Raising a lower bound one operator at a time: two C–H σ bonds of cyclopropylamine with its C4–H11 bond stretched to 2.80 Å, with one electron removed

Cyclopropylamine (C₃H₇N, SMILES NC1CC1, with its heavy atoms numbered from the left), with its C4–H11 bond stretched from 1.08 to 2.80 Å. Bond lengths in Å: C4–H10 1.08. We keep 4 electrons in 4 atom-centred combinations of RHF/6-31G orbitals, and freeze the other 28. They are 1 = sp(C4→H10), 2 = s(H10), 3 = p(C4→H11), 4 = s(H11).

Let a_p and b_p remove an up and a down electron from orbital p, and E_pq = a_p†a_q + b_p†b_q. Then H = Σ h_pq E_pq + ½ Σ (pq|rs) (E_pq E_rs − δ_qr E_ps) is defined by these rounded integrals, with h_pq = h_qp and (pq|rs) = (qp|rs) = (rs|pq). Any others are set to zero. That can drop small repulsion integrals, apart from their mean field, which we add to h. With that and the rounding, this H is only a model of the active space. Energies are in millihartree.
h11 = −1688, h22 = −1343, h33 = −1466, h44 = −1031, h12 = −444, h13 = −74, h14 = 11, h23 = 45, h24 = −3, h34 = −23
(11|11) = 826, (11|22) = 502, (11|33) = 586, (11|44) = 197, (22|22) = 816, (22|33) = 357, (22|44) = 160, (33|33) = 595, (33|44) = 231, (44|44) = 569
(12|12) = 13, (13|13) = 66, (14|14) = 2, (23|23) = 8, (34|34) = 6
(11|12) = 4, (11|13) = −4, (11|14) = −3, (11|23) = −4, (11|24) = −2, (11|34) = −33, (22|12) = 19, (22|13) = −12, (22|23) = −32, (22|24) = −9, (22|34) = −13, (33|12) = −11, (33|13) = 20, (33|14) = −4, (33|23) = 14, (33|34) = −20, (44|13) = 12, (44|14) = −2, (44|23) = 7, (44|24) = 2, (44|34) = −10
(12|23) = −4, (13|14) = −9, (13|23) = 3, (13|34) = 3

Here we take one electron away, and keep the same orbitals and geometry.

E₀ is the lowest energy of this finite-basis H for N↑ = 2 up and N↓ = 1 down electrons. Write u_p = a_p†a_p and d_p = b_p†b_p for the occupations. ⟨H⟩ is linear in the moments, the expectation values of normal-ordered products, which make up the reduced density matrices (RDMs). As H is real, we can take the state to be real, so that a product and its adjoint have the same moment. Minimizing ⟨H⟩ over all values of the moments that meet a chosen set of necessary conditions is a semidefinite program, and gives a lower bound (the variational 2-RDM method, or bootstrap).

The N-representability conditions that we impose are:
- Sum rules: ⟨(N↑ − 2)X⟩ = ⟨(N↓ − 1)X⟩ = 0, where X is 1, a_p†a_q or b_p†b_q.
- Products of occupations have the moments of some probability distribution over determinants. Any other moment has the box bounds ±0.5.
- The square O†O has ⟨O†O⟩ ≥ 0 for every real combination O of the operators in a chosen basis, so that their moment matrix ⟨A†B⟩ is positive semidefinite. It has a block for each way of changing N↑ and N↓: a†a (with b†b and 1), a†b, b†a, aa, ba, bb, a†a†, a†b†, b†b†, a, b, a† and b†. Complete blocks give the P (pair), Q (hole pair) and G (particle–hole) conditions.

This H is small enough to diagonalize, so we do that first. To make a trial state, we take the main kets of the exact lowest state, and optimize and round their amplitudes. This trial state, which we don't normalize, gives an upper bound. In its kets, pq creates the singlet pair a_p†b_q† + a_q†b_p†, pp creates a_p†b_p†, and a lone p creates a_p†.
ψ = 200|11 4⟩ + 173|12 4⟩ + 104|22 4⟩ + 79|11 3⟩ + 78|12 3⟩ + 53|22 3⟩ + 22|23 4⟩ + 16|13 4⟩ − 16|33 4⟩ − 7|11 2⟩ − 5|33 2⟩ + 3|22 1⟩ − 3|33 1⟩ + 2|13 2⟩
Its energy is U ≈ −3989.745, and its correlation energy, counted from the determinant of its most occupied natural orbitals, is 17.0. The orbitals hold 1.24, 0.75, 0.17 and 0.84 electrons. By the gap we mean U minus the lower bound, and by a gain or loss a rise or fall of the lower bound. We also solve with complete blocks beforehand, and use that bound and E₀ to judge our progress and decide when to stop.

We start with the operators that act only within orbitals {1, 2} or {3, 4}:
Complete blocks: a, b, a†, b†
Block a†a: 1, u1, a1†a2, a2†a1, u2, u3, a3†a4, a4†a3, u4, d1, b1†b2, b2†b1, d2, d3, b3†b4, b4†b3, d4
Block a†b: a1†b1, a1†b2, a2†b1, a2†b2, a3†b3, a3†b4, a4†b3, a4†b4
Block b†a: b1†a1, b1†a2, b2†a1, b2†a2, b3†a3, b3†a4, b4†a3, b4†a4
Block aa: a2a1, a4a3
Block ba: b1a1, b2a1, b1a2, b2a2, b3a3, b4a3, b3a4, b4a4
Block bb: b2b1, b4b3
Block a†a†: a1†a2†, a3†a4†
Block a†b†: a1†b1†, a1†b2†, a2†b1†, a2†b2†, a3†b3†, a3†b4†, a4†b3†, a4†b4†
Block b†b†: b1†b2†, b3†b4†
The bound is then −4344.

At each step we look for single operators or small groups that would rule out the current minimizer, and shortlist them, mainly by cheap estimates that use ψ. We try each candidate by solving again, and keep the one that raises the bound most per operator. Those that we show or work through are picked afterwards: the winner, and a sample that favours large gains and violations. Choices are made before rounding, and ties or very near ties are broken arbitrarily. Gains, losses and computed bounds follow from the rounded gaps, so a very small gain or loss shows as zero. Moments, matrix entries, weights and other diagnostics are each rounded from unrounded values, so they can disagree in the last digits, or show as zero when small. Numbers are computed in floating point unless they are called proved. Proved bounds are rounded outwards, and the windows between them come from the printed numbers, as do percentages. By the minimizer we mean the optimal moments, taken near their analytic centre if they aren't unique.

The dual solution is a certificate: it writes ⟨H⟩ as the bound plus nonnegative terms, such as weighted squares. A term's slack is its value in ψ, so the slacks add up to the gap and show where the bound, or ψ, falls short. In a tight certificate, an operator's square can therefore have a large weight only if the operator nearly annihilates ψ. A certificate's split into squares isn't unique, so squares that we quote in different places can come from different splits.

Step 1. The gap is 354. We try 29 candidates, and show 10.
Terms with most slack, taking at most one from each block: 78(0.5 − ⟨d2a2†a3⟩) has 38; 78(0.5 − ⟨u2b2†b3⟩) has 38; 48(0.5 − ⟨d2a1†a3⟩) has 23.
(a) The minimizer has ⟨a1†b4†b3a3⟩ = −0.5 (0.00 in ψ; coefficient 6 in ⟨H⟩, counting every term with this moment), ⟨d3⟩ = 0.00, ⟨d4⟩ = 0.00, ⟨u1d3⟩ = 0.00 and ⟨u3d4⟩ = 0.00. For O = a1†b3 − a3†b4,
⟨O†O⟩ = [⟨d3⟩ − ⟨u1d3⟩] + [⟨d4⟩ − ⟨u3d4⟩] + 2⟨a1†b4†b3a3⟩ = 0.00 + 0.00 − 1.00 = −1.00, against 0.01 in ψ.
Adding a1†b3 would constrain ⟨u1b1†b3⟩, ⟨u1b2†b3⟩, ⟨d3a1†a3⟩, ⟨a1†b2†b3a2⟩ and 2 more, whose box-bound terms have slack 15 + 11 + 8 + 4 + 5 = 43. It gains 52.
(b) The minimizer has ⟨d3b1†b4⟩ = 0.5 (0.00 in ψ; coefficient −14 in ⟨H⟩), ⟨d4b1†b3⟩ = −0.5 (0.00 in ψ; coefficient 24 in ⟨H⟩), ⟨d1d3⟩ = 0, ⟨d3d4⟩ = 0 and ⟨b3†b4⟩ = 0.00. For O = b1†b3 + 0.7 b4†b3 + 0.7 d4,
⟨O†O⟩ = [⟨d3⟩ − ⟨d1d3⟩] + 0.49[⟨d3⟩ − ⟨d3d4⟩] + 0.49⟨d4⟩ − 1.4⟨d3b1†b4⟩ + 1.4⟨d4b1†b3⟩ + 0.98⟨b3†b4⟩ = 0.00 + 0.00 + 0.00 − 0.70 − 0.70 + 0.00 = −1.40, against 0.01 in ψ.
Adding b1†b3 would constrain ⟨u2b1†b3⟩, ⟨u1b1†b3⟩, ⟨d2b1†b3⟩, ⟨d4b1†b3⟩ and 5 more, whose box-bound terms have slack 22 + 15 + 10 + 10 + 23 = 80. It gains 90.
(c) The minimizer has ⟨d3b2†b4⟩ = −0.5 (0.00 in ψ; coefficient 0 in ⟨H⟩), ⟨d4b2†b3⟩ = −0.5 (0.00 in ψ; coefficient 14 in ⟨H⟩) and ⟨d2d3⟩ = 0. For O = b2†b3 − 0.7 b4†b3 + 0.7 d4,
⟨O†O⟩ = [⟨d3⟩ − ⟨d2d3⟩] + 0.49[⟨d3⟩ − ⟨d3d4⟩] + 0.49⟨d4⟩ + 1.4⟨d3b2†b4⟩ + 1.4⟨d4b2†b3⟩ − 0.98⟨b3†b4⟩ = 0.00 + 0.00 + 0.00 − 0.70 − 0.70 + 0.00 = −1.40, against 0.01 in ψ.
Adding b2†b3 would constrain ⟨u2b2†b3⟩, ⟨u1b2†b3⟩, ⟨d2b1†b3⟩, ⟨u3b2†b3⟩ and 5 more, whose box-bound terms have slack 38 + 11 + 10 + 7 + 20 = 86. It gains 95.
Gains from other candidates: a2†a3 → 87; a2†a3, a3†a2 and b2†b4 → 129; a3†a1 → 84; a4†a1 → 31; b3†a1 → 47; b3†a2 → 61; b3a2 → 82.
We keep b2†b3, which moves an electron from p(C4→H11) to s(H10).

Step 2. The gap is 258.5. We try 29 candidates, and show 13.
(a) The minimizer has ⟨a1†b4†b3a3⟩ = −0.5 (0.00 in ψ; coefficient 6 in ⟨H⟩), ⟨d3a1†a3⟩ = −0.5 (0.00 in ψ; coefficient 40 in ⟨H⟩), ⟨u3⟩ = 0.21, ⟨d3⟩ = 0.01, ⟨d4⟩ = 0.00, ⟨u1u3⟩ = 0.10, ⟨d3d4⟩ = 0 and ⟨b3†b4⟩ = 0.00. For O = a1†a3 + 0.8 d3 + 0.8 b3†b4,
⟨O†O⟩ = [⟨u3⟩ − ⟨u1u3⟩] + 0.64⟨d3⟩ + 0.64[⟨d4⟩ − ⟨d3d4⟩] + 1.6⟨d3a1†a3⟩ + 1.6⟨a1†b4†b3a3⟩ + 1.28⟨b3†b4⟩ = 0.11 + 0.01 + 0.00 − 0.80 − 0.80 + 0.00 = −1.48, against 0.07 in ψ.
Adding a1†a3 would constrain ⟨d2a1†a3⟩, ⟨u2a1†a3⟩, ⟨d1a1†a3⟩, ⟨u1a2†a3⟩ and 4 more, whose box-bound terms have slack 23 + 20 + 15 + 11 + 21 = 90. It gains 87.4.
(b) The minimizer has ⟨d3a2†a3⟩ = −0.5 (0.00 in ψ; coefficient 28 in ⟨H⟩), ⟨d4a2†a3⟩ = −0.49 (0.00 in ψ; coefficient 14 in ⟨H⟩), ⟨u2⟩ = 0.37 and ⟨u2u3⟩ = 0.11. For O = a3†a2 + 0.9 d3 + 0.8 d4,
⟨O†O⟩ = [⟨u2⟩ − ⟨u2u3⟩] + 0.81⟨d3⟩ + 0.64⟨d4⟩ + 1.8⟨d3a2†a3⟩ + 1.6⟨d4a2†a3⟩ + 1.44⟨d3d4⟩ = 0.26 + 0.01 + 0.00 − 0.90 − 0.78 + 0.00 = −1.41, against 0.31 in ψ.
Adding a3†a2 would constrain ⟨d2a2†a3⟩, ⟨u2a1†a3⟩, ⟨u1a2†a3⟩, ⟨d1a2†a3⟩ and 4 more, whose box-bound terms have slack 38 + 20 + 11 + 11 + 17 = 97. It gains 82.6.
(c) The minimizer has ⟨u3b1†b3⟩ = −0.5 (0.00 in ψ; coefficient 40 in ⟨H⟩), ⟨d1⟩ = 0.62, ⟨u3d1⟩ = 0.13, ⟨u3d3⟩ = 0.00 and ⟨b1†b3⟩ = 0.05. For O = a3†b3 − 0.6 a3†b1,
⟨O†O⟩ = [⟨d3⟩ − ⟨u3d3⟩] + 0.36[⟨d1⟩ − ⟨u3d1⟩] − 1.2[⟨b1†b3⟩ − ⟨u3b1†b3⟩] = 0.01 + 0.18 − 0.66 = −0.47, against 0.13 in ψ.
Adding a3†b1 would constrain ⟨d1a1†a3⟩, ⟨d1a2†a3⟩, ⟨u3b1†b3⟩, ⟨a2†b1†b2a3⟩ and 2 more, whose box-bound terms have slack 15 + 11 + 8 + 4 + 4 = 42. It gains 55.6.
Gains from other candidates: a2†a3 → 86.4; a2†a3, a3†a2 and a4†a2 → 117.9; a3†a1 → 84.6; b2†b4 → 19.9; a1†b3 → 40.3; a2†b3, a3†b1 and a4†b1 → 95.2; b1†a3 → 39.0; b4a2 → 26.4; b1a3 → 41.3; a3†b1† → 32.0.
We keep a1†a3, which moves an electron from p(C4→H11) to sp(C4→H10).

Step 3. The gap is 171.1. We try 26 candidates, and show 10.
(a) The minimizer has ⟨d3b1†b4⟩ = 0.5 (0.00 in ψ; coefficient −14 in ⟨H⟩), ⟨u3b1†b3⟩ = −0.5 (0.00 in ψ; coefficient 40 in ⟨H⟩), ⟨u3⟩ = 0.22, ⟨d3⟩ = 0.01, ⟨d1d3⟩ = 0, ⟨d3d4⟩ = 0 and ⟨u3b3†b4⟩ = 0.00. For O = b1†b3 + 0.8 b4†b3 + 0.6 u3,
⟨O†O⟩ = [⟨d3⟩ − ⟨d1d3⟩] + 0.64[⟨d3⟩ − ⟨d3d4⟩] + 0.36⟨u3⟩ − 1.6⟨d3b1†b4⟩ + 1.2⟨u3b1†b3⟩ + 0.96⟨u3b3†b4⟩ = 0.01 + 0.01 + 0.08 − 0.80 − 0.60 + 0.00 = −1.30, against 0.08 in ψ.
Adding b1†b3 would constrain ⟨u2b1†b3⟩, ⟨u1b1†b3⟩, ⟨u3b1†b3⟩, ⟨d3b1†b4⟩ and 2 more, whose box-bound terms have slack 22 + 15 + 8 + 4 + 6 = 55. It gains 59.8.
(b) The minimizer has ⟨d3a2†a3⟩ = −0.5 (0.00 in ψ; coefficient 28 in ⟨H⟩), ⟨d4a2†a3⟩ = −0.48 (0.00 in ψ; coefficient 14 in ⟨H⟩), ⟨d4⟩ = 0.00 and ⟨u2u3⟩ = 0.11. For O = a2†a3 + 0.8 d3 + 0.7 d4,
⟨O†O⟩ = [⟨u3⟩ − ⟨u2u3⟩] + 0.64⟨d3⟩ + 0.49⟨d4⟩ + 1.6⟨d3a2†a3⟩ + 1.4⟨d4a2†a3⟩ + 1.12⟨d3d4⟩ = 0.11 + 0.01 + 0.00 − 0.80 − 0.67 + 0.00 = −1.35, against 0.10 in ψ.
Adding a2†a3 would constrain ⟨d2a2†a3⟩, ⟨d1a2†a3⟩, ⟨d3a2†a3⟩, ⟨a2†b2†b1a3⟩ and 2 more, whose box-bound terms have slack 38 + 11 + 7 + 4 + 6 = 66. It gains 65.5.
Gains from other candidates: a3†a2 → 60.6; b1†b4 → 12.0; b3†b1 → 53.5; a2†b3 → 39.9; b2†a4 → 11.3; b3†a2 → 31.7; b1a3 → 36.1; a3†b1† → 21.8.
We keep a2†a3, which moves an electron from p(C4→H11) to s(H10). The operator a2†a3 + 1.3 a1†a3 puts an electron into the bonding combination of s(H10) and sp(C4→H10), φ2 + 1.3φ1 (where φ_p is orbital p), which already holds 0.99 up electrons. So its square averages to only 0.024 in ψ, against 0.10 for a2†a3 alone. The new certificate has a2†a3 in the square of a2†a3 + 0.94 a1†a3 + 0.46 u1 − 0.37 d2 + …, with weight 104.

Step 4. The gap is 105.6. We try 25 candidates, and show 9.
Slack in each block or other part of the certificate, leaving out any that rounds to zero: box bounds 95, a†a 7, a†b 1, ba 1, a†b† 1, b 1.
Terms with most slack: 48(0.5 − ⟨u2b1†b3⟩) has 22; 32(0.5 − ⟨u1b1†b3⟩) has 15; 16(0.5 + ⟨u3b1†b3⟩) has 8.
(a) The minimizer has ⟨d3b1†b4⟩ = 0.5 (0.00 in ψ; coefficient −14 in ⟨H⟩), ⟨a3†b1†b3a4⟩ = −0.5 (0.02 in ψ; coefficient 6 in ⟨H⟩), ⟨u3⟩ = 0.20, ⟨d3⟩ = 0.01, ⟨u3u4⟩ = 0.00, ⟨d1d3⟩ = 0, ⟨d3d4⟩ = 0 and ⟨a3†b4†b3a4⟩ = 0.00. For O = b1†b3 + 0.8 b4†b3 + 0.6 a4†a3,
⟨O†O⟩ = [⟨d3⟩ − ⟨d1d3⟩] + 0.64[⟨d3⟩ − ⟨d3d4⟩] + 0.36[⟨u3⟩ − ⟨u3u4⟩] − 1.6⟨d3b1†b4⟩ + 1.2⟨a3†b1†b3a4⟩ + 0.96⟨a3†b4†b3a4⟩ = 0.01 + 0.01 + 0.07 − 0.80 − 0.60 + 0.00 = −1.31, against 0.10 in ψ.
Adding b1†b3 would constrain ⟨u2b1†b3⟩, ⟨u1b1†b3⟩, ⟨u3b1†b3⟩, ⟨d3b1†b4⟩ and 2 more, whose box-bound terms have slack 22 + 15 + 8 + 4 + 6 = 55. It gains 60.4.
(b) The minimizer has ⟨u3b1†b4⟩ = 0.5 (0.00 in ψ; coefficient −8 in ⟨H⟩), ⟨u3d1⟩ = 0.10, ⟨u3d4⟩ = 0.00 and ⟨u4d3⟩ = 0.00. For O = b1a3 − 0.8 b4a3 + 0.8 b3a4,
⟨O†O⟩ = ⟨u3d1⟩ + 0.64⟨u3d4⟩ + 0.64⟨u4d3⟩ − 1.6⟨u3b1†b4⟩ + 1.6⟨a3†b1†b3a4⟩ − 1.28⟨a3†b4†b3a4⟩ = 0.10 + 0.00 + 0.00 − 0.80 − 0.80 + 0.00 = −1.50, against 0.13 in ψ.
Adding b1a3 would constrain ⟨u3b1†b3⟩, ⟨a3†b1†b3a4⟩ and ⟨u3b1†b4⟩, whose box-bound terms have slack 8 + 3 + 1 = 12. It gains 25.5.
Gains from other candidates: b1†b4 → 12.2; b3†b1 → 57.5; a2†b4 → 15.9; a3†b1 → 30.5; b3†a2 → 23.9; b4a2 → 15.9; b4b2 → 7.0.
We keep b1†b3, which moves an electron from p(C4→H11) to sp(C4→H10). The new certificate has b1†b3 in the square of b1†b3 + 0.42 a1†a3 + 0.27 b1†b2 − 0.22 d1 + …, with weight 190.

Step 5. The gap is 45.2. We try 25 candidates, and show 10.
Slack by part: box bounds 36.1, determinants 0.1, a†a 6.7, a†b 0.3, ba 0.6, a†b† 1.2, a 0.2.
(a) The minimizer has ⟨d4a2†a4⟩ = −0.5 (0.00 in ψ; coefficient 4 in ⟨H⟩), ⟨u2d4⟩ = 0.00 and ⟨u4d4⟩ = 0. For O = b4a2 + b4a4,
⟨O†O⟩ = ⟨u2d4⟩ + ⟨u4d4⟩ + 2⟨d4a2†a4⟩ = 0.00 + 0.00 − 1.00 = −1.00, against 0 in ψ.
Adding b4a2 would constrain ⟨u2b2†b4⟩, ⟨d4a2†a4⟩ and ⟨u2b1†b4⟩, whose box-bound terms have slack 7.7 + 4.0 + 3.0 = 14.7. It gains 16.0.
(b) The minimizer has ⟨u3b1†b4⟩ = 0.5 (0.00 in ψ; coefficient −8 in ⟨H⟩), ⟨u3d1⟩ = 0.10 and ⟨u3d4⟩ = 0. For O = b4a3 − 0.9 b1a3,
⟨O†O⟩ = ⟨u3d4⟩ + 0.81⟨u3d1⟩ − 1.8⟨u3b1†b4⟩ = 0.00 + 0.08 − 0.90 = −0.82, against 0.075 in ψ.
Adding b1a3 would constrain ⟨u3b1†b4⟩, whose box-bound term has slack 1.0. It gains 4.0.
(c) The minimizer has ⟨u4b2†b4⟩ = −0.5 (0.00 in ψ; coefficient 4 in ⟨H⟩), ⟨d2⟩ = 0.38, ⟨d4⟩ = 0.00, ⟨u4d2⟩ = 0.29 and ⟨b2†b4⟩ = 0. For O = a4†b4 − 0.9 a4†b2,
⟨O†O⟩ = [⟨d4⟩ − ⟨u4d4⟩] + 0.81[⟨d2⟩ − ⟨u4d2⟩] − 1.8[⟨b2†b4⟩ − ⟨u4b2†b4⟩] = 0.00 + 0.07 − 0.90 = −0.83, against 0.054 in ψ.
Adding a4†b2 would constrain ⟨d2a2†a4⟩, ⟨u4b2†b4⟩ and ⟨d2a1†a4⟩, whose box-bound terms have slack 7.2 + 3.3 + 2.9 = 13.4. It gains 13.0.
Gains from other candidates: a4†a2 → 14.4; b1†b4 → 5.0; b2†b4 → 12.9; a2†b4 → 15.9; b1†a3, b2†a4 and b4†a2 → 23.4; b2†a4 → 9.7; b2a4 → 15.6.
We keep b4a2, which takes a pair from s(H10) and s(H11).

Step 6. The gap is 29.24. We try 25 candidates, and show 13.
(a) The minimizer has ⟨d3a2†a4⟩ = −0.5 (0.00 in ψ; coefficient 0 in ⟨H⟩), ⟨d3⟩ = 0.01, ⟨u2d3⟩ = 0.01 and ⟨u4d3⟩ = 0.01. For O = a2†b3 − a4†b3,
⟨O†O⟩ = [⟨d3⟩ − ⟨u2d3⟩] + [⟨d3⟩ − ⟨u4d3⟩] + 2⟨d3a2†a4⟩ = 0.00 + 0.00 − 1.00 = −1.00, against 0.01 in ψ.
Adding a2†b3 would constrain ⟨d3a2†a4⟩, whose box-bound term has slack 2.0. It gains 3.07.
(b) The minimizer has ⟨u4⟩ = 0.80 and ⟨u2u4⟩ = 0.29. For O = d3 + 0.6 a2†a4,
⟨O†O⟩ = ⟨d3⟩ + 0.36[⟨u4⟩ − ⟨u2u4⟩] + 1.2⟨d3a2†a4⟩ = 0.01 + 0.18 − 0.60 = −0.41, against 0.20 in ψ.
Adding a2†a4 would constrain ⟨d2a2†a4⟩ and ⟨d3a2†a4⟩, whose box-bound terms have slack 7.2 + 2.0 = 9.2. It gains 8.41.
(c) The minimizer has ⟨d4a1†a4⟩ = −0.5 (0.00 in ψ; coefficient −4 in ⟨H⟩), ⟨d3a1†a4⟩ = 0.5 (0.00 in ψ; coefficient −8 in ⟨H⟩), ⟨d4⟩ = 0.00, ⟨u1u4⟩ = 0.51 and ⟨d3d4⟩ = 0. For O = a1†a4 − 0.9 d3 + 0.9 d4,
⟨O†O⟩ = [⟨u4⟩ − ⟨u1u4⟩] + 0.81⟨d3⟩ + 0.81⟨d4⟩ − 1.8⟨d3a1†a4⟩ + 1.8⟨d4a1†a4⟩ − 1.62⟨d3d4⟩ = 0.29 + 0.01 + 0.00 − 0.90 − 0.90 + 0.00 = −1.50, against 0.32 in ψ.
Adding a1†a4 would constrain ⟨d2a1†a4⟩, ⟨d3a1†a4⟩ and ⟨d4a1†a4⟩, whose box-bound terms have slack 2.9 + 1.0 + 1.0 = 4.9. It gains 4.84.
Gains from other candidates: a1†a4, a4†a1 and a4†a2 → 18.26; a4†a1 → 6.34; a4†a2 → 10.55; b2†b4 → 4.03; a1†b4 → 3.03; a4†b2 → 9.87; b2†a4 → 8.62; b3†a1 → 2.57; b2a4 → 12.23; a4†b1† → 1.71.
We keep b2a4, which takes a pair from s(H10) and s(H11). The new certificate has b2a4 in the square of b3a3 + 0.94 b2a2 − 0.45 b4a4 − 0.09 b2a4 + …, with weight 87, and its cross terms with b2a4 supply −14 of the coefficient −18 of ⟨d2a2†a4⟩ in ⟨H⟩.

Step 7. The gap is 17.01. We try 28 candidates, and show 9.
Slack by part: box bounds 8.0, determinants 0.1, a†a 6.5, a†b 0.2, b†a 0.1, ba 1.0, a†b† 0.9, a 0.2.
Terms with most slack: the square of u1 − 0.91 a1†a2 + 0.53 a2†a3 − 0.39 d2 + … with weight 155 has 3.3; 4.0(0.5 + ⟨d3a2†a4⟩) has 2.0.
(a) The minimizer has ⟨d4a1†a4⟩ = −0.5 (0.00 in ψ; coefficient −4 in ⟨H⟩), ⟨u1⟩ = 0.62, ⟨d4⟩ = 0.00 and ⟨u1u4⟩ = 0.51. For O = d4 + 0.9 a4†a1,
⟨O†O⟩ = ⟨d4⟩ + 0.81[⟨u1⟩ − ⟨u1u4⟩] + 1.8⟨d4a1†a4⟩ = 0.00 + 0.09 − 0.90 = −0.81, against 0.075 in ψ.
Adding a4†a1 would constrain ⟨d3a1†a4⟩ and ⟨d4a1†a4⟩, whose box-bound terms have slack 1.0 + 1.0 = 2.0. It gains 3.18.
(b) The minimizer has ⟨u3b1†b4⟩ = 0.5 (0.00 in ψ; coefficient −8 in ⟨H⟩), ⟨d1⟩ = 0.61, ⟨u3d1⟩ = 0.10, ⟨u3d4⟩ = 0.00 and ⟨b1†b4⟩ = 0.00. For O = a3†b4 + 0.6 a3†b1,
⟨O†O⟩ = [⟨d4⟩ − ⟨u3d4⟩] + 0.36[⟨d1⟩ − ⟨u3d1⟩] + 1.2[⟨b1†b4⟩ − ⟨u3b1†b4⟩] = 0.00 + 0.18 − 0.60 = −0.42, against 0.19 in ψ.
Adding a3†b1 would constrain ⟨u3b1†b4⟩, whose box-bound term has slack 1.0. It gains 4.95.
(c) The minimizer has ⟨u3b2†b4⟩ = −0.5 (0.00 in ψ; coefficient 0 in ⟨H⟩), ⟨d2⟩ = 0.38, ⟨u3d2⟩ = 0.09 and ⟨b2†b4⟩ = 0.00. For O = a3†b4 − 0.8 a3†b2,
⟨O†O⟩ = [⟨d4⟩ − ⟨u3d4⟩] + 0.64[⟨d2⟩ − ⟨u3d2⟩] − 1.6[⟨b2†b4⟩ − ⟨u3b2†b4⟩] = 0.00 + 0.19 − 0.80 = −0.61, against 0.20 in ψ.
Adding a3†b2 would constrain ⟨u3b2†b4⟩, whose box-bound term has slack 1.4. It gains 5.87.
Gains from other candidates: a3†a2 → 4.53; a1†b4 → 3.03; b2†a3 → 4.03; b4a1 → 3.02; b3a2 → 2.15; b2a3 → 3.70.
We keep a3†b2, which moves an electron from s(H10) to p(C4→H11) and flips its spin. The new certificate has a3†b2 in the square of a2†b2 + 0.93 a1†b2 + 0.63 a1†b1 − 0.28 a3†b3 + 0.26 a3†b2 + …, with weight 138, and its cross terms with a3†b2 supply 20 of the coefficient 28 of ⟨u3b2†b3⟩ in ⟨H⟩.

Step 8. The gap is 11.14. We try 27 candidates, and show 9.
Terms with most slack: 4.0(0.5 + ⟨d3a2†a4⟩) has 2.0; the square of u2 − 0.89 b1†b3 + 0.88 u1 − 0.57 + … with weight 96 has 1.5.
(a) The minimizer has ⟨u4b1†b4⟩ = −0.5 (0.00 in ψ; coefficient −4 in ⟨H⟩), ⟨d1⟩ = 0.61, ⟨d4⟩ = 0.00, ⟨u4d1⟩ = 0.52, ⟨u4d4⟩ = 0.00 and ⟨b1†b4⟩ = 0.00. For O = a4†b4 − 0.9 a4†b1,
⟨O†O⟩ = [⟨d4⟩ − ⟨u4d4⟩] + 0.81[⟨d1⟩ − ⟨u4d1⟩] − 1.8[⟨b1†b4⟩ − ⟨u4b1†b4⟩] = 0.00 + 0.07 − 0.90 = −0.83, against 0.073 in ψ.
Adding a4†b1 would constrain ⟨u4b1†b4⟩, whose box-bound term has slack 1.0. It gains 3.18.
(b) The minimizer has ⟨d3a2†a4⟩ = −0.5 (0.00 in ψ; coefficient 0 in ⟨H⟩), ⟨u2d3⟩ = 0.01 and ⟨u4d3⟩ = 0.01. For O = b3a2 + b3a4,
⟨O†O⟩ = ⟨u2d3⟩ + ⟨u4d3⟩ + 2⟨d3a2†a4⟩ = 0.01 + 0.01 − 1.00 = −0.98, against 0.01 in ψ.
Adding b3a2 would constrain ⟨d3a2†a4⟩, whose box-bound term has slack 2.0. It gains 2.97.
Gains from other candidates: a4†a1 → 2.76; a4†a2 → 3.05; b1†b4 → 2.01; a3†b1 → 1.55; b3†a2 → 1.73; b1a3 → 1.27; a2†b3† → 2.51.
We keep a4†b1, which moves an electron from sp(C4→H10) to s(H11) and flips its spin. To see why a4†b1 and a3†b2 go together, note that a4†b1|11 3⟩ = −a3†b2|12 4⟩. These kets have amplitudes 79 and 173 in ψ, so they cancel in a4†b1 + 0.46 a3†b2. Its square averages to 0.0063 in ψ, against 0.090 for a4†b1 alone. The new certificate has a4†b1 in the square of a4†b1 + 0.89 a3†b3 + 0.46 a3†b2 + 0.04 a2†b1 + …, with weight 45, and its cross terms with a4†b1 supply all of the coefficient −4 of ⟨d1a2†a4⟩ in ⟨H⟩.

Step 9. The gap is 7.96. We try 24 candidates, and show 13.
Slack by part: box bounds 3.0, determinants 0.1, a†a 3.2, a†b 0.4, ba 0.6, a†b† 0.5, a 0.2.
(a) The minimizer has ⟨d3a1†a4⟩ = 0.5 (0.00 in ψ; coefficient −8 in ⟨H⟩), ⟨u1⟩ = 0.62, ⟨u4⟩ = 0.82, ⟨d3⟩ = 0.01, ⟨u1d3⟩ = 0.01, ⟨u4d3⟩ = 0.01 and ⟨a1†a4⟩ = 0.00. For O = a4†b3† − 0.8 a1†b3†,
⟨O†O⟩ = [1 − ⟨u4⟩ − ⟨d3⟩ + ⟨u4d3⟩] + 0.64[1 − ⟨u1⟩ − ⟨d3⟩ + ⟨u1d3⟩] − 1.6[⟨d3a1†a4⟩ − ⟨a1†a4⟩] = 0.18 + 0.24 − 0.80 = −0.38, against 0.38 in ψ.
Adding a1†b3† gains 2.87.
(b) For O = a1†b3 + a4†b3,
⟨O†O⟩ = [⟨d3⟩ − ⟨u1d3⟩] + [⟨d3⟩ − ⟨u4d3⟩] − 2⟨d3a1†a4⟩ = 0.00 + 0.00 − 1.00 = −1.00, against 0.01 in ψ.
Adding a1†b3 gains 3.21.
Gains from other candidates: a1†a4 → 2.05; a4†a1 → 3.01; b1†b4 → 1.07; a1†b4 → 2.92; a2†b3 → 1.10; a3†b1 → 1.72; b4†a1 → 1.40; b3a1 → 2.28; b4a1 → 2.93; a1†b4† → 2.79; a3†b1† → 1.10.
We keep a1†b3, which moves an electron from p(C4→H11) to sp(C4→H10) and flips its spin. Note that a1†b3|23 4⟩ = a1†b1|12 4⟩. These kets have amplitudes 22 and 173 in ψ, so they cancel in a1†b3 − 0.13 a1†b1. Its square averages to 0.0026 in ψ, against 0.0057 for a1†b3 alone. The new certificate has a1†b3 in the square of a1†b3 − 0.22 a1†b1 − 0.2 a3†b2 − 0.13 a4†b1 + …, with weight 194.

If a square averages to −v at the minimizer, forcing it up to zero should raise the bound by about kv²/2, where k is its stiffness. A new operator often gains more than that, since it allows other squares too. One extra solve gives the stiffness of every square: 1/k = gᵀ(∇²Φ)⁻¹g, where g is the gradient of that average with respect to the independent moments, and Φ = −μ Σ log det is the interior-point solver's barrier, summed over the blocks and scalar inequalities, at the central path's point with μ = gap/200. These estimates can be a poor guide, so we leave them out at steps where box bounds account for much of the gap, and out of a step's table, or its set of worked examples, if that has an estimate far above the gap.

Step 10. The gap is 4.75. We try 24 candidates, and show 9.
Terms with most slack: the square of u1 + 0.46 u2 − 0.38 b1†b3 − 0.67 + … with weight 338 has 1.2; 2.0(0.5 + ⟨u1b1†b4⟩) has 1.0; the square of b2a2 − 0.52 b1a1 − 0.52 b2a1 + 0.44 b1a2 + … with weight 112 has 0.43.
(a) The minimizer has ⟨u1b1†b4⟩ = −0.5 (0.00 in ψ; coefficient −6 in ⟨H⟩), ⟨u1d1⟩ = 0.34 and ⟨u1d4⟩ = 0.00. For O = b4a1 + 0.7 b1a1,
⟨O†O⟩ = ⟨u1d4⟩ + 0.49⟨u1d1⟩ + 1.4⟨u1b1†b4⟩ = 0.00 + 0.17 − 0.70 = −0.53, against 0.17 in ψ.
Adding b4a1 would give the enlarged matrix the lowest eigenvalue −0.44, whose eigenvector's square has stiffness 2.1, which suggests a gain of 0.20. It gains 1.28.
(b) The minimizer has ⟨u3b1†b4⟩ = 0.50 (0.00 in ψ; coefficient −8 in ⟨H⟩), ⟨d1⟩ = 0.61, ⟨d4⟩ = 0.00, ⟨u3d1⟩ = 0.10, ⟨u3d4⟩ = 0.00 and ⟨b1†b4⟩ = 0.00. For O = a3†b4 + 0.6 a3†b1,
⟨O†O⟩ = [⟨d4⟩ − ⟨u3d4⟩] + 0.36[⟨d1⟩ − ⟨u3d1⟩] + 1.2[⟨b1†b4⟩ − ⟨u3b1†b4⟩] = 0.00 + 0.18 − 0.60 = −0.42, against 0.19 in ψ.
Adding a3†b1 would give eigenvalue −0.39 and stiffness 110, so we expect 8.4, except that a gain can't exceed the gap. It gains 2.03.
(c) The minimizer has ⟨u3b1†b4⟩ = 0.50 (0.00 in ψ; coefficient −8 in ⟨H⟩). For A = a3†b1†, B = a4†b4† and C = a3†b4†,
⟨A†A⟩ = 1 − ⟨u3⟩ − ⟨d1⟩ + ⟨u3d1⟩ = 0.30
⟨A†B⟩ = ⟨a3†b1†b4a4⟩ = 0.00, ⟨B†B⟩ = 1 − ⟨u4⟩ − ⟨d4⟩ + ⟨u4d4⟩ = 0.18
⟨A†C⟩ = −⟨b1†b4⟩ + ⟨u3b1†b4⟩ = 0.50, ⟨B†C⟩ = −⟨a3†a4⟩ + ⟨d4a3†a4⟩ = −0.37, ⟨C†C⟩ = 1 − ⟨u3⟩ − ⟨d4⟩ + ⟨u3d4⟩ = 0.82
So O = A − B − 0.9C has ⟨O†O⟩ = −0.42, against 0.50 in ψ.
Adding a3†b1† would give eigenvalue −0.16 and stiffness 180, so we expect 2.3. It gains 0.95.
Gains from other candidates: b1†b4 → 1.03; a1†b4 → 1.30; a2†b3 → 0.85; b4†a1 → 0.97; b3a2 → 0.98; b1a3 → 2.07.
We keep b1a3, which takes a pair from sp(C4→H10) and p(C4→H11). Note that b1a3|11 3⟩ = b2a4|12 4⟩. These kets have amplitudes 79 and 173 in ψ, so they cancel in b1a3 − 0.46 b2a4. Its square averages to 0.0086 in ψ, against 0.092 for b1a3 alone. The new certificate has b1a3 in the square of b1a2 − 0.74 b1a1 − 0.53 b4a4 + 0.42 b1a3 − 0.18 b2a4 − 0.03 b4a3 + …, with weight 79, and its cross terms with b1a3 supply −2.0 of the coefficient −8 of ⟨u3b1†b4⟩ in ⟨H⟩.

Step 11. The gap is 2.684. We try 29 candidates, and show 10.
Slack by part: determinants 0.10, a†a 1.33, a†b 0.48, b†a 0.05, ba 0.30, a†b† 0.23, a 0.15, b 0.02, a† 0.02.
The off-diagonal moments that lower the minimizer's energy most, relative to ψ, are ⟨a2†a3⟩ = 0.016 (0.029 in ψ; coefficient 90 in ⟨H⟩), ⟨a1†b1†b3a3⟩ = −0.031 (−0.024 in ψ; coefficient 132 in ⟨H⟩), ⟨b1†b3⟩ = 0.059 (0.055 in ψ; coefficient −148 in ⟨H⟩) and ⟨a1†b3†b1a3⟩ = −0.0023 (0.0008 in ψ; coefficient 132 in ⟨H⟩).
add | lowest eigenvector of the enlarged matrix | eigenvalue −v | eigenvector's square in ψ | k | kv²/2 | gain
a2†a4 | 0.5 a2†a3 − 0.4 a1†a3 − 0.4 b4†b3 − 0.4 a2†a4 + … | −0.017 | 0.0029 | 1.5 | <0.001 | 0.759
a3†a1 | 0.5 b1†b3 + 0.4 b2†b3 + 0.3 b3†b4 + 0.1 a3†a1 + … | −0.0026 | 0.0016 | 19000 | 0.064 | 0.308
a3†a1, a3†a2 | 0.6 a3†a2 − 0.5 b3†b4 − 0.4 a3†a1 − 0.3 b1†b2 + … | −0.021 | 0.0031 | 270 | 0.060 | 1.168
a1†b4 | 0.7 a1†b4 − 0.6 a3†b3 + 0.2 a4†b4 − 0.1 a4†b1 + … | −0.010 | 0.0002 | 41 | 0.002 | 0.119
a2†b3 | 0.7 a2†b3 − 0.6 a4†b3 − 0.2 a3†b3 + 0.1 a1†b3 + … | −0.016 | 0.0003 | 1600 | 0.20 | 0.554
a3†b1 | 0.5 a3†b1 − 0.4 a3†b2 + 0.4 a3†b4 + 0.3 a4†b1 + … | −0.019 | 0.0005 | 1.4 | <0.001 | 0.764
a4†b2 | 0.6 a4†b2 + 0.6 a4†b4 + 0.4 a1†b1 + 0.3 a3†b2 + … | −0.014 | 0.0002 | 0.43 | <0.001 | 0.089
a3a1, a4a2 | 0.7 a2a1 + 0.5 a3a1 − 0.5 a4a3 − 0.2 a4a2 | −0.0040 | 0.00090 | 17000 | 0.14 | 0.336
a3a2 | 0.9 a2a1 − 0.3 a4a3 + 0.2 a3a2 | −0.0028 | 0.00069 | 24000 | 0.094 | 0.456
b3a2 | 0.7 b3a2 + 0.5 b3a4 − 0.4 b4a3 + 0.2 b3a3 + … | −0.021 | 0.0005 | 760 | 0.17 | 0.528
We keep a3†b1, which moves an electron from sp(C4→H10) to p(C4→H11) and flips its spin. The operator a3†b1 + 2.3 a4†b1 puts an electron into the combination of orbitals φ3 + 2.3φ4, which already holds 1.00 up electrons. So its square averages to only 0.0048 in ψ, against 0.52 for a3†b1 alone. The new certificate has a3†b1 in the square of a3†b1 + 0.98 a4†b1 + 0.76 a1†b3 − 0.73 a3†b3 + …, with weight 50, and its cross terms with a3†b1 supply −74 of the coefficient −148 of ⟨b1†b3⟩ in ⟨H⟩.

Step 12. The gap is 1.920. We try 29 candidates, and show 8.
Off the diagonal, the energy is lowered most by ⟨a2†a3⟩ = 0.019 (0.029 in ψ; coefficient 90 in ⟨H⟩), ⟨a1†b1†b3a3⟩ = −0.030 (−0.024 in ψ; coefficient 132 in ⟨H⟩), ⟨b1†b3⟩ = 0.0579 (0.0551 in ψ; coefficient −148 in ⟨H⟩) and ⟨a3†a4⟩ = 0.367 (0.361 in ψ; coefficient −46 in ⟨H⟩).
add | eigenvector | −v | in ψ | k | kv²/2 | gain
a3†a1 | 0.5 b1†b3 − 0.4 d2 + 0.3 u1 + 0.1 a3†a1 + … | −0.0020 | 0.00076 | 39000 | 0.078 | 0.406
a2†b3 | 0.7 a2†b3 − 0.7 a4†b3 − 0.2 a3†b3 + 0.09 a1†b3 + … | −0.012 | 0.0004 | 1300 | 0.094 | 0.303
b1†a3 | 0.6 b2†a2 − 0.5 b2†a1 − 0.5 b1†a2 − 0.3 b1†a3 + … | −0.0042 | 0.0027 | 10000 | 0.088 | 0.150
a3a2 | 0.8 a2a1 − 0.5 a4a3 + 0.2 a3a2 | −0.0033 | 0.0011 | 16000 | 0.087 | 0.405
b3a2 | 0.7 b3a2 + 0.6 b3a4 − 0.2 b4a3 − 0.1 b1a3 + … | −0.013 | 0.0006 | 600 | 0.051 | 0.252
b2a3 | 0.7 b2a3 + 0.5 b1a2 − 0.4 b1a1 − 0.3 b2a1 + … | −0.014 | 0.0002 | 34 | 0.003 | 0.208
b1a4 | 0.6 b1a2 + 0.4 b1a4 − 0.4 b2a1 − 0.4 b1a3 + … | −0.0062 | 0.00060 | 0.51 | <0.001 | 0.092
a1†b3† | 0.5 a1†b2† + 0.5 a1†b1† + 0.5 a2†b2† + 0.06 a1†b3† + … | −0.00063 | 0.00071 | 85000 | 0.017 | 0.074
We keep a3†a1, which moves an electron from sp(C4→H10) to p(C4→H11).

Step 13. The gap is 1.514. We try 31 candidates, and show 10.
Slack by part: determinants 0.08, a†a 0.84, a†b 0.10, b†a 0.03, ba 0.17, a†b† 0.14, a 0.12, b 0.01, a† 0.02.
Terms with most slack: the square of u1 + 0.86 u2 − 0.5 a1†a2 − 0.65 + … with weight 134 has 0.36; the square of a2†b2† + 0.82 a1†b2† + 0.78 a2†b1† + 0.76 a1†b1† + … with weight 115 has 0.14.
add | eigenvector | −v | in ψ | k | kv²/2 | gain
a1†a4 | 0.5 a2†a3 + 0.4 a1†a4 − 0.4 a4†a3 + 0.4 u2 + … | −0.012 | 0.0038 | 1.6 | <0.001 | 0.153
a2†a4 | 0.5 a2†a3 − 0.4 a4†a3 − 0.4 a1†a3 − 0.3 a2†a4 + … | −0.012 | 0.0016 | 1.5 | <0.001 | 0.244
a3†a2 | 0.5 a3†a2 − 0.5 b3†b4 − 0.4 a3†a1 + 0.3 u3 + … | −0.011 | 0.0021 | 1200 | 0.073 | 0.409
a4†a2 | 0.7 a4†a2 − 0.3 a1†a2 − 0.3 u2 + 0.3 u4 + … | −0.011 | 0.0022 | 1.0 | <0.001 | 0.192
b3†b1 | 0.6 u2 − 0.5 u3 − 0.3 a2†a1 − 0.06 b3†b1 + … | −0.00080 | 0.00083 | 270000 | 0.086 | 0.147
a2†b3 | 0.7 a2†b3 − 0.5 a3†b3 − 0.4 a4†b3 − 0.2 a2†b1 + … | −0.0052 | 0.00004 | 3300 | 0.045 | 0.206
a2†b4 | 0.7 a2†b4 + 0.6 a3†b3 − 0.3 a1†b1 − 0.3 a2†b2 + … | −0.0075 | 0.00003 | 0.29 | <0.001 | 0.031
a4†b2 | 0.7 a4†b2 + 0.5 a1†b1 + 0.5 a2†b1 + 0.2 a3†b1 + … | −0.011 | 0.0002 | 0.071 | <0.001 | 0.052
a4a1, a3a2 | 0.7 a3a2 − 0.5 a4a3 + 0.5 a2a1 − 0.2 a4a1 | −0.0079 | 0.0014 | 2600 | 0.081 | 0.434
a1†a4† | 0.7 a1†a2† − 0.7 a3†a4† − 0.3 a1†a4† | −0.0041 | 0.0019 | 8100 | 0.068 | 0.301
We keep a3†a2, which moves an electron from s(H10) to p(C4→H11). The operator a3†a2 − 0.8 a3†a1 takes an electron from the antibonding combination of s(H10) and sp(C4→H10), φ2 − 0.8φ1, which holds only 0.008 up electrons. So its square averages to only 0.012 in ψ, against 0.31 for a3†a2 alone. The new certificate has a3†a2 in the square of u1 − 0.81 b1†b3 − 0.65 a3†a2 + 0.53 a3†a1 − 0.35 u3 − 0.6 + …, with weight 60, and its cross terms with a3†a2 supply 75 of the coefficient 90 of ⟨a2†a3⟩ in ⟨H⟩.

Step 14. The gap is 1.105. We try 29 candidates, and show 8.
Terms with most slack: the square of b1†b2 + 0.79 d2 − 0.72 d1 + 0.61 u2 + … with weight 192 has 0.21; the square of a2†b2† + 0.83 a1†b2† + 0.79 a1†b1† + 0.79 a2†b1† + … with weight 112 has 0.14; the square of b2a2 − 0.4 b2a1 − 0.28 b1a2 − 0.07 b4a3 + … with weight 367 has 0.11.
Off the diagonal, the energy is lowered most by ⟨a1†b1†b3a3⟩ = −0.027 (−0.024 in ψ; coefficient 132 in ⟨H⟩), ⟨a2†a3⟩ = 0.0261 (0.0294 in ψ; coefficient 90 in ⟨H⟩) and ⟨a3†a4⟩ = 0.366 (0.361 in ψ; coefficient −46 in ⟨H⟩).
add | eigenvector | −v | in ψ | k | kv²/2 | gain
a4†a1 | 0.7 a4†a1 + 0.4 d4 + 0.2 u4 + 0.2 a3†a1 + … | −0.0082 | 0.00091 | 0.65 | <0.001 | 0.256
a2†b3 | 0.6 a2†b3 + 0.5 a1†b3 − 0.3 a4†b4 + 0.3 a2†b2 + … | −0.0019 | 0.00015 | 31000 | 0.056 | 0.170
a4†b2 | 0.7 a4†b2 + 0.5 a1†b1 + 0.5 a2†b1 + 0.2 a3†b1 + … | −0.012 | 0.0002 | 0.050 | <0.001 | 0.158
a4a1 | 0.9 a2a1 − 0.4 a4a3 + 0.07 a4a1 | −0.0014 | 0.00071 | 20000 | 0.020 | 0.103
b1a4 | 0.6 b2a2 + 0.4 b1a3 − 0.4 b1a4 + 0.3 b2a4 + … | −0.0060 | 0.00078 | 0.17 | <0.001 | 0.025
b3b1 | 0.7 b3b1 + 0.7 b4b3 + 0.05 b2b1 | −0.0013 | 0 | 15000 | 0.013 | 0.013
a1†a3†, a2†a4† | 0.6 a3†a4† − 0.6 a1†a2† − 0.5 a2†a4† + 0.2 a1†a3† | −0.0036 | 0.00093 | 16000 | 0.10 | 0.199
a1†a4† | 0.9 a3†a4† − 0.3 a1†a2† + 0.2 a1†a4† | −0.0013 | 0.00042 | 38000 | 0.032 | 0.178
We keep a4†a1, which moves an electron from sp(C4→H10) to s(H11). The operator a4†a1 + 0.4 a3†a1 puts an electron into the combination of orbitals φ4 + 0.4φ3, which already holds 1.00 up electrons. So its square averages to only 0.0012 in ψ, against 0.093 for a4†a1 alone. The new certificate has a4†a1 in the square of a4†a1 + 0.53 a3†a1 − 0.45 u1 − 0.38 a4†a3 + …, with weight 81, and its cross terms with a4†a1 supply −61 of the coefficient −148 of ⟨a1†a3⟩ in ⟨H⟩.

Step 15. The gap is 0.849. We try 31 candidates, and show 9.
add | eigenvector | −v | in ψ | k | kv²/2 | gain
a4†a2 | 0.7 a4†a2 − 0.4 b2†b1 + 0.2 b2†b3 − 0.2 d1 + … | −0.0062 | 0.00078 | 0.10 | <0.001 | 0.151
a2†b3 | 0.7 a2†b3 − 0.5 a4†b3 + 0.3 a1†b3 − 0.2 a2†b1 + … | −0.0027 | 0.00010 | 7800 | 0.028 | 0.149
a4†b2 | 0.7 a4†b2 + 0.5 a2†b1 + 0.4 a1†b1 + 0.2 a1†b2 + … | −0.0091 | 0.00029 | 0.070 | <0.001 | 0.091
b3†a2 | 0.8 b1†a2 − 0.5 b1†a1 + 0.3 b2†a2 + 0.08 b3†a2 + … | −0.00069 | 0.00021 | 89000 | 0.021 | 0.051
a3a2 | a2a1 + 0.1 a3a2 − 0.08 a4a3 | −0.00034 | 0.00011 | 500000 | 0.029 | 0.052
a4a2 | a2a1 + 0.04 a4a2 − 0.03 a4a3 | −0.00028 | 0.000093 | 770000 | 0.030 | 0.044
a1†a3† | a3†a4† − 0.04 a1†a3† − 0.03 a1†a2† | −0.00028 | 0.000093 | 770000 | 0.030 | 0.044
a2†a4† | a3†a4† − 0.2 a1†a2† − 0.1 a2†a4† | −0.00038 | 0.00021 | 350000 | 0.025 | 0.054
a1†b3† | 0.6 a1†b1† + 0.5 a1†b2† + 0.4 a2†b2† + 0.07 a1†b3† + … | −0.00081 | 0.00056 | 240000 | 0.079 | 0.150
We keep a4†a2, which moves an electron from s(H10) to s(H11). The operator a4†a2 − 0.8 a4†a1 takes an electron from the antibonding combination of s(H10) and sp(C4→H10), φ2 − 0.8φ1, which holds only 0.008 up electrons. So its square averages to only 0.0027 in ψ, against 0.065 for a4†a2 alone. The new certificate has a4†a2 in the square of b2†b3 + 0.96 a4†a2 + 0.78 u1 + 0.39 a4†a3 − 0.39 a4†a1 + …, with weight 62, and its cross terms with a4†a2 supply 47 of the coefficient 90 of ⟨a2†a3⟩ in ⟨H⟩.

Step 16. The gap is 0.698. We try 30 candidates, and show 6.
Terms with most slack: the square of u2 + 0.8 b1†b2 + 0.53 d2 − 0.64 + … with weight 135 has 0.17; the square of a2†b2† + 0.86 a1†b2† + 0.79 a1†b1† + 0.76 a2†b1† + … with weight 142 has 0.11; the square of b2a2 − 0.43 b1a2 − 0.18 b2a1 − 0.06 b4a3 + … with weight 364 has 0.09.
add | eigenvector | −v | in ψ | k | kv²/2 | gain
a2†a4 | 0.5 a2†a3 + 0.4 u2 − 0.3 u3 − 0.3 a2†a4 + … | −0.0011 | 0.00043 | 130000 | 0.079 | 0.119
a2†b3 | 0.6 a2†b3 + 0.5 a1†b3 − 0.3 a4†b4 − 0.3 a3†b3 + … | −0.0016 | 0.00017 | 58000 | 0.074 | 0.127
a4†b2 | 0.7 a4†b2 − 0.5 a4†b4 − 0.3 a3†b4 + 0.2 a3†b2 + … | −0.0018 | 0.00003 | 0.19 | <0.001 | 0.044
b3†a1 | 0.8 b1†a2 + 0.4 b2†a2 − 0.4 b1†a1 + 0.06 b3†a1 + … | −0.00039 | 0.00025 | 97000 | 0.007 | 0.017
a3a1, a4a1, a4a2 | 0.8 a2a1 + 0.5 a3a1 − 0.3 a4a1 + 0.2 a4a2 + … | −0.00088 | 0.000020 | 290000 | 0.11 | 0.130
b2a3 | 0.6 b2a3 − 0.5 b4a3 + 0.3 b4a4 + 0.3 b3a3 + … | −0.0012 | 0.00003 | 0.24 | <0.001 | 0.053
We keep a2†b3, which moves an electron from p(C4→H11) to s(H10) and flips its spin.

In tables, O combines the new operators, and perhaps some already in the basis, so that its square has a negative average at the minimizer.

Steps 17 to 19, showing only what we keep:
step | gap | add | O | ⟨O†O⟩ | in ψ | gain
17 | 0.571 | b4a1 | b4a1 − 0.7 b2a1 + 0.7 b1a2 | −0.0069 | 0.00023 | 0.198
18 | 0.373 | a2†a4 | (no short one found with round coefficients and a sizeable violation) | – | – | 0.065
19 | 0.308 | b3†b1 | (no short one found with round coefficients and a sizeable violation) | – | – | 0.052

With 19 operators added, the bound is −3990.001 and the gap is 0.256. We stop here, because little is left to gain in this way.

To judge what completing one block would gain, we can add up kv²/2 over the negative eigenvectors that it would have at the last minimizer:
block | lowest eigenvalue | Σ kv²/2 | gain
a†a | −0.0020 | <0.001 | 0.104
a†b | −0.0028 | 0.009 | 0.113
b†a | −0.00026 | <0.001 | 0.001
aa | −0.00010 | 0.004 | 0.004
ba | −0.0030 | <0.001 | 0.102
bb | −0.0010 | 0.017 | 0.021
a†a† | −0.00010 | 0.004 | 0.004
a†b† | −0.00045 | <0.001 | 0.055
b†b† | 0.0020 | 0 | 0.000
Completing every block, which gives all of P, Q and G, would leave a gap of 0.046. Adding the T1 and T2 conditions as well, ⟨O†O + OO†⟩ ≥ 0 for every cubic O, would leave 0.026.

A cheaper search takes the candidate with the highest score per operator at each step, without trying the others. Let −v be the lowest eigenvalue that the candidate's block would have at the minimizer, and s the average in ψ of that eigenvector's square. From the same start, each score picks up to 13 operators, and stops sooner if it finds no candidate that fits. These are its picks, and the gap after each:
By the violation v: b1†b3 → 264.1; a1†a3 → 176.1; b2†b3 → 111.3; a2†a3 → 45.2; b2†b4 → 32.3; a4†a2 → 17.91; b1†b4 → 12.79; a4†a1 → 6.96; a3†a2 → 3.47; a3†a1 → 1.944; b4†b1 and b4†b2 → 1.811; b3a2 → 1.624.
By the relative violation v/(v + s): b3b1 → 336; b4b1 → 314; b3b2 → 314; b4b2 → 314; a2†b4 → 287.9; a1†b4 → 269.6; b4a1 → 266.5; b2†b3 → 203.7; b3a2 → 159.7; b3a1 → 118.0; a3a2 → 96.2; b1†b4 → 94.2; b2†b4 → 92.2.
By their product v²/(v + s): b1†b3 → 264.1; a1†a3 → 176.1; b2†b3 → 111.3; a2†a3 → 45.2; b2†b4 → 32.3; a4†a2 → 17.91; b1†b4 → 12.79; a4†a1 → 6.96; a3†a2 → 3.47; a3†a1 → 1.944; b1a4 and b2a4 → 1.726; b3a2 → 1.363.
The search above left 1.105 after 13 operators.

The sum-of-squares certificate for the conditions that we chose, rounded to rational numbers and verified in exact arithmetic, proves E₀ ≥ −3990.001. These are some of its main squares:
weight | operator | slack
389 | b2a2 − 0.71 b2a1 + 0.2 b1a1 − 0.13 b1a2 + … | 0.015
318 | d2 + 0.8 b1†b2 + 0.53 u2 − 0.53 b2†b1 + … | 0.056
273 | u1 + 0.76 d3 + 0.63 d1 − 1.04 + … | 0.050
226 | b1a2 − 0.5 b2a1 − 0.45 b1a1 − 0.13 b3a3 + … | 0.002
212 | a1†b1 + 0.53 a2†b2 + 0.29 a2†b1 − 0.21 a1†b2 + … | 0.001
54 | a2†b2† + 0.88 a1†b2† + 0.79 a1†b1† + 0.75 a2†b1† + … | 0.037

With the trial state, we have proved −3990.001 ≤ E₀ ≤ −3989.745, a window of 0.256, or 1.5% of ψ's correlation energy. Our earlier diagonalization gave E₀ ≈ −3989.771, so the lower bound is off by 0.230 and the upper by 0.026.